Moment hierarchy for a compass–Heisenberg-type model on the bond-decorated diamond lattice, K = (1, 1), J = 0.5

Spins 1/2 with Pauli matrices σ = (X, Y, Z) sit on the infinite diamond lattice with an extra site on every bond. Its 3D cell has six sites (A1, A2, B1 to B4), and B2(−1,0,0) is B2 shifted by (−1,0,0) cells. Each cell's eight bonds form two symmetry classes:
class 1, K₁ = 1: x-bonds A1–B1, A2–B3; y-bonds A1–B4, A2–B2(−1,0,0) (making three-site paths)
class 2, K₂ = 1: z-bonds A1–B2, A1–B3(0,0,−1), A2–B1, A2–B4(0,−1,0) (making three-site paths)
H = Σ K σᵞᵢσᵞⱼ + J Σ σᵢ·σⱼ counts each bond once, with J = 0.5. Here γ is the bond's own axis. Bound the ground-state energy per site, e.

Bounds and proved ranges are rounded outwards (lower ends down, upper ends up). Gaps and percentages come from the printed numbers.

Let k₁, k₂ be the means of ⟨σᵞσᵞ⟩ over each class and c₁, c₂ those of ⟨σ·σ⟩ over each class. Then e = (2/3)k₁ + (2/3)k₂ + (1/3)c₁ + (1/3)c₂. A symmetry that permutes the bonds' axes permutes X, Y and Z with them, by a rotation that includes time reversal if the permutation is odd. One bond is diagonal in Bell states, with levels −2.5, −0.5, 1.5, 1.5. Term by term, e ≥ −(4/3) × 2.5 > −3.3334.

Any state bounds e from above. These repeat a unit along the given cell vectors, perhaps with commuting or disjoint gates on top, so that interval arithmetic can evaluate them on the infinite lattice.
optimized unit | repeated by | e ≤
six unentangled spins | (1,0,0) (0,1,0) (0,0,1) | −1.3333
six spins with 8 commuting gates exp(−iθSᶻSᶻ), one a bond, in local axes | (1,0,0) (0,1,0) (0,0,1) | −1.6593
one 12-site cluster | (1,0,0) (1,−1,1) (0,1,1) | −1.5872
one 12-site cluster joined by three 4-site gates | (1,0,0) (1,−1,1) (0,1,1) | −1.6815

The matrix ⟨P†Q⟩ over any list of operators is positive semidefinite in every state. A ground state averaged over symmetries keeps its energy, so entries can be equated under translations and 4 point operations, and many vanish or coincide by spin symmetries and time reversal. Optimizing over the remaining entries, or moments, is a semidefinite program, whose dual certificate is verified in interval arithmetic. Lists are centred on A1 and B1, with 1 included, and reach is the sum of an operator's sites' distances from the centre, in bonds. For example, with A1, B1, B4, B2 as sites 0 to 3, the matrix's real part includes
P \ Q | X₀ | X₁ | X₂ | iZ₀Y₂ | iZ₀Y₃
X₀ | 1 | k₁ | ⟨X₀X₂⟩ | k₁ | ⟨Y₀Y₃⟩
X₁ | k₁ | 1 | ⟨X₁X₂⟩ | 0 | 0
X₂ | ⟨X₀X₂⟩ | ⟨X₁X₂⟩ | 1 | −⟨Z₀Z₂⟩ | 0
iZ₀Y₂ | k₁ | 0 | −⟨Z₀Z₂⟩ | 1 | ⟨Y₂Y₃⟩
iZ₀Y₃ | ⟨Y₀Y₃⟩ | 0 | 0 | ⟨Y₂Y₃⟩ | 1

rung | operators added (how many at each centre) | moments | e ≥ | relative gap to −1.6815 | uncertified k₁, k₂, c₁, c₂ | seconds
1 | X, Y, Z to reach 1 (15+9); H's own bond strings to reach 1 (12+6) | 19 | −1.8200 | 8.2% | −0.48, −0.68, −1.67, −1.49 | <0.1
2 | X, Y, Z to reach 2 (27+27); H's own bond strings to reach 3 (24+24) | 239 | −1.8200 | 8.2% | −0.48, −0.68, −1.67, −1.49 | <0.1
3 | other Pauli strings on bonds to reach 3 (48+48) | 457 | −1.7740 | 5.5% | −0.46, −0.68, −1.58, −1.48 | 0.1
4 | products of spins two steps apart to reach 2 (90+63) | 1268 | −1.7295 | 2.9% | −0.41, −0.74, −1.53, −1.36 | 0.9
5 | three-spin products to reach 3 (270+189) | 1268 | −1.7046 | 1.4% | −0.39, −0.74, −1.51, −1.34 | 1
6 | H's own bond strings to reach 5 (60+42); other Pauli strings on bonds to reach 5 (120+84) | 3551 | −1.6999 | 1.1% | −0.39, −0.74, −1.51, −1.33 | 13
Three-spin products live on connected triples.

Starting from rung 5's −1.7046, each group of operators is either dropped or extended by one shell, and the extensions' gains were used to choose rung 6:
operators | e ≥ if dropped | next reach (how many) | moments | e ≥ if extended
X, Y, Z | −1.7046 | 3 (63+45) | 2549 | −1.7034
H's own bond strings | −1.7046 | 5 (60+42) | 2249 | −1.7029
other Pauli strings on bonds | −1.7046 | 5 (120+84) | 2570 | −1.7000
products of spins two steps apart | −1.7054 | not run | – | –
three-spin products | −1.7295 | not run | – | –
Dropping three-spin products costs most, 0.0249 or 108% of that rung's gap. Of the extensions that were run, that of other Pauli strings on bonds gains most, 0.0046 or 20% of that rung's gap. Adding other Pauli strings on bonds gained 0.046 at first, but none of that is lost by dropping them now.

Rung 6 raises the −3.3334 found by hand to −1.6999, with a separate certificate that isn't printed. So −1.6999 ≤ e ≤ −1.6815, which is 0.3482 to 0.3666 below the unentangled state's −1.3333. Diagonalizing 12 sites with periods (1,0,0) (1,−1,1) (0,1,1) gives an uncertified −1.7009, which the lower bound rules out for the infinite lattice. Minimizing and maximizing a mean under rung 5 and e ≤ −1.6815 bounds it too.
symmetry-averaged mean | rung 6, uncertified | best trial state | proved range
k₁ | −0.390 | −0.358 | −0.500 to −0.281
k₂ | −0.740 | −0.767 | −0.850 to −0.598
c₁ | −1.508 | −1.513 | not run
c₂ | −1.333 | −1.281 | −1.582 to −1.059

At other values of J, rung 5 and a state with commuting gates, its repeating unit and angles chosen afresh for each row, give these bounds, beside the rung's uncertified means:
J | e ≥ | e ≤ | relative gap | k₁ | k₂ | c₁ | c₂
−0.1 | −0.8012 | −0.7889 | 1.6% | −0.37 | −0.79 | 0.83 | −0.41
0.1 | −0.9562 | −0.9428 | 1.4% | −0.37 | −0.79 | −1.57 | −1.13
0.3 | −1.3265 | −1.2970 | 2.3% | −0.39 | −0.76 | −1.53 | −1.28
0.7 | −2.0855 | −2.0247 | 3.0% | −0.40 | −0.73 | −1.50 | −1.36
0.9 | −2.4678 | −2.3915 | 3.2% | −0.40 | −0.72 | −1.49 | −1.38
1.3 | −3.2348 | −3.1271 | 3.4% | −0.40 | −0.70 | −1.48 | −1.40